Is there a gap in a qutrit chain with the moves 01 ↔ 10 and 12 ↔ 21?

Each site of an infinite chain has the states |0⟩, |1⟩, |2⟩, and H = Σhᵢ, where hᵢ acts on 2 consecutive sites as 2P₁ + 3P₂ + P₃, with orthogonal projectors on
P₁: 2|01⟩ − 3|10⟩
P₂: |12⟩ − |21⟩
P₃: |20⟩
Bound Δ, the infimum of the positive spectrum over all finite defects and domain walls between zero-energy states.

Lower bounds on the levels εₘ are rounded down.

The moves conserve the counts N(1) and N(2). Up to period 3, the repeating patterns on which no term acts are 0, 1 and 2.

On 3 sites, h₁+h₂ splits the strings on which it acts into connected classes:
001 010 100 (and 1 more with this spectrum): [[8,−12,0], [−12,26,−12], [0,−12,18]]/13, eigenvalues 0, 14/13, 38/13
012 021 102: [[55,−39,−24], [−39,39,0], [−24,0,36]]/26, characteristic polynomial x(13x² − 65x + 66), eigenvalues 0, (65 − √793)/26, (65 + √793)/26
020 (and 3 more with this spectrum): 1
112 121 211 (and 1 more with this spectrum): [[3,−3,0], [−3,6,−3], [0,−3,3]]/2, eigenvalues 0, 3/2, 9/2
120 201 210: [[65,0,−39], [0,42,−24], [−39,−24,75]]/26, characteristic polynomial 26x³ − 182x² + 333x − 153, eigenvalues 0.701, 1.91, 4.39

Lower bounds. Let εₘ be the least nonzero level of m consecutive terms with open ends. Terms more than 1 apart commute, so their products are ≥ 0, and ‖h‖ ≤ 3. Squaring the block and adding its translates, as Knabe did, then gives Δ ≥ (mεₘ − 3)/(m − 1), which no length below makes positive. A semidefinite program also looks for a γ for which H² − γH splits into positive m-term pieces and positive distant products, so Δ ≥ γ.
m | largest matrix | εₘ ≥ | in the class of | unknowns in the program | γ | seconds
2 | 3 | 0.7013 | 120 | 3 | none | 0.01
3 | 6 | 0.5458 | 1120 | 25 | none | 0.02
4 | 10 | 0.4521 | 11120 | 153 | none | 0.05
5 | 20 | 0.3903 | 111120 | – | not run | 0.05
6 | 35 | 0.2970 | 1111112 | – | not run | 0.1
7 | 70 | 0.2283 | 11111112 | – | not run | 0.3

Upper bounds. H maps a finite defect in such patterns only to other shapes and positions of it, and any positive level among these is at least Δ (z is the Bloch phase per step, tried at ±1). A search of hundreds of defects for low levels gave these examples:
- …000 1 000… only hops, in steps of 1. On it 13H = 26 − 12z − 12z⁻¹. At z = 1 this is 2/13.
- …111 2 111… only hops, in steps of 1. On it 2H = 6 − 3z − 3z⁻¹. Its rank is 0 at z = 1 but 1 at z = −1. So a band rises continuously from zero, as about 1.5 times the squared change in wave number.

Hence Δ = 0, and no block of any length could give a positive bound.